Grand potential of free fermions on the maple-leaf lattice at T = 1/2

The infinite maple-leaf lattice has sites A to F in each cell (r₁,r₂). The bonds are A–B, A–C, A–D, A–E(0,−1), A–F(0,−1), B–C, B–D(−1,0), B–E(−1,0), B–F(0,−1), C–D, C–E(−1,0), C–F, D–E, D–F, E–F and their translates, where a bare letter means cell 0. Spinless fermions hop with the one-particle matrix h, whose elements are −1 on every bond, with site energies 2 measured from the chemical potential. With Boltzmann's constant 1, bound W = 1 − T ln 2 − Ω, where Ω is the grand potential per site.

Bounds are rounded outwards (lower ones down, upper ones up), and the gaps between them come from the printed numbers.

Over h's eigenvalues ε, Ω = ⟨ε⟩/2 − T⟨ln 2cosh(ε/2T)⟩. So W is the mean of g(x) = (1/2) ln cosh(√x) over the spectrum of x = h². As a sum of T ln(1 + x/ν²) over Matsubara frequencies ν, g has derivatives of alternating sign. The largest absolute row sum of h is 7, so x ≤ 49.

Summing the squares in a row of hᵏ gives the diagonal of h²ᵏ.
h²: 2² + 5×1² = 9; h⁴: 9² + 2×3² + 6×2² + 6×1² = 129; h⁶: 30² + 2×17² + 2×12² + 11² + 8² + 2×7² + 2×4² + 3×3² + 9×2² + 7×1² = 2151.

For k = 0, 1, …, the moments mₖ = ⟨xᵏ⟩ begin 1, 9, 129, 2151, 38649, 726509, 14081091, 279023649. The means of (49 − x)xᵏ begin 40, 312, 4170, 66750, 1167292, 21517850.

A Gauss, Radau or Lobatto rule replaces the spectrum by a few weighted nodes with the same moments up to order K, fixing none, one or both ends of x's range as nodes. The others are the roots of a polynomial that is orthogonal under the weight which vanishes at those ends. The rule integrates a Hermite interpolant of g, whose remainder has one sign, so rules with a node at 0 give lower bounds and the others upper bounds.
K = 1: Lobatto gives (40/49) g(0) + (9/49) g(49), so W ≥ 0.579.
   Gauss gives g(9), so W ≤ 1.155.
K = 2: Radau gives (16/43) g(0) + (27/43) g(43/3), so W ≥ 0.971.
   Radau gives (100/103) g(39/5) + (3/103) g(49) ≈ 1.021 + 0.092, so W ≤ 1.113.
K = 3: Lobatto gives 0.3399 g(0) + 0.65509 g(695/52) + 0.004989 g(49) ≈ 0 + 0.9706 + 0.0157, so W ≥ 0.986.
   Gauss, from the roots of 8x² − 165x + 453, gives 0.5931 g(3.261) + 0.4069 g(17.36) ≈ 0.338 + 0.707, so W ≤ 1.045.
K = 4: Radau, from the roots of 151x² − 3909x + 19940, gives 0.21254 g(0) + 0.49384 g(6.987) + 0.29362 g(18.90) ≈ 0 + 0.4828 + 0.5365, so W ≥ 1.019.
   Radau, from the roots of 5788x² − 114080x + 286425, gives 0.5637 g(2.953) + 0.4356 g(16.76) + 0.0007397 g(49) ≈ 0.298 + 0.741 + 0.002, so W ≤ 1.041.
K = 5: Lobatto, from the roots of 286425x² − 7153967x + 34337095, gives 0.1996 g(0) + 0.4834 g(6.482) + 0.3169 g(18.49) + 0.0001248 g(49) ≈ 0 + 0.449 + 0.572 + 0.0004, so W ≥ 1.021.
   Gauss, from the roots of 6357x³ − 204695x² + 1667115x − 2272287, gives 0.40199 g(1.6986) + 0.38432 g(10.545) + 0.2137 g(19.96) ≈ 0.1369 + 0.4911 + 0.4033, so W ≤ 1.032.

Gaps are relative to the last row's midpoint, W ≈ 1.03, and some odd K are skipped.
K | W ≥ | W ≤ | gap/W
6 | 1.0264 | 1.0307 | 0.42%
7 | 1.0267 | 1.0287 | 0.19%
8 | 1.02754 | 1.02846 | 0.089%
10 | 1.02771 | 1.02790 | 0.018%
12 | 1.027763 | 1.027806 | 0.0042%
14 | 1.0277736 | 1.0277833 | 0.00094%
16 | 1.0277765 | 1.0277788 | 0.00022%
18 | 1.02777721 | 1.02777776 | 5.3×10⁻⁵%
These rules and 20 exact moments took 0.4 s. The high-temperature series begins 9/4 − 43/8 + 239/10 − 219011/1680 ≈ −109.6, with growing terms. At K = 8, knowing only x ≤ 98 gives W ≤ 1.02854, and having no ceiling W ≤ 1.02862, which multiply the gap by 1.1 and 1.2.

Now reverse the hopping's sign on the B–D(−1,0) and B–E(−1,0) bonds.
At A, h²: 2² + 5×1² = 9; h⁴: 9² + 2×3² + 5×2² + 6×1² = 125; h⁶: 30² + 2×17² + 11² + 2×10² + 8² + 7² + 6² + 3×4² + 2×3² + 3×2² + 9×1² = 2035.
At B, h²: 2² + 5×1² = 9; h⁴: 9² + 2×4² + 2×3² + 4×2² + 6×1² = 153.
At C and E, h²: 2² + 5×1² = 9; h⁴: 9² + 5² + 4² + 3² + 4×2² + 6×1² = 153.
At D, h²: 2² + 5×1² = 9; h⁴: 9² + 2×3² + 5×2² + 6×1² = 125.
At F, h²: 2² + 5×1² = 9; h⁴: 9² + 2×3² + 6×2² + 6×1² = 129.
The moments become 1, 9, 419/3, 2579, 154571/3, 3220127/3, …, first differing at m₂. With the same K for both models, it takes K = 5 to prove that this raises Ω, by W ≤ 1.013 against the old bound, W ≥ 1.021.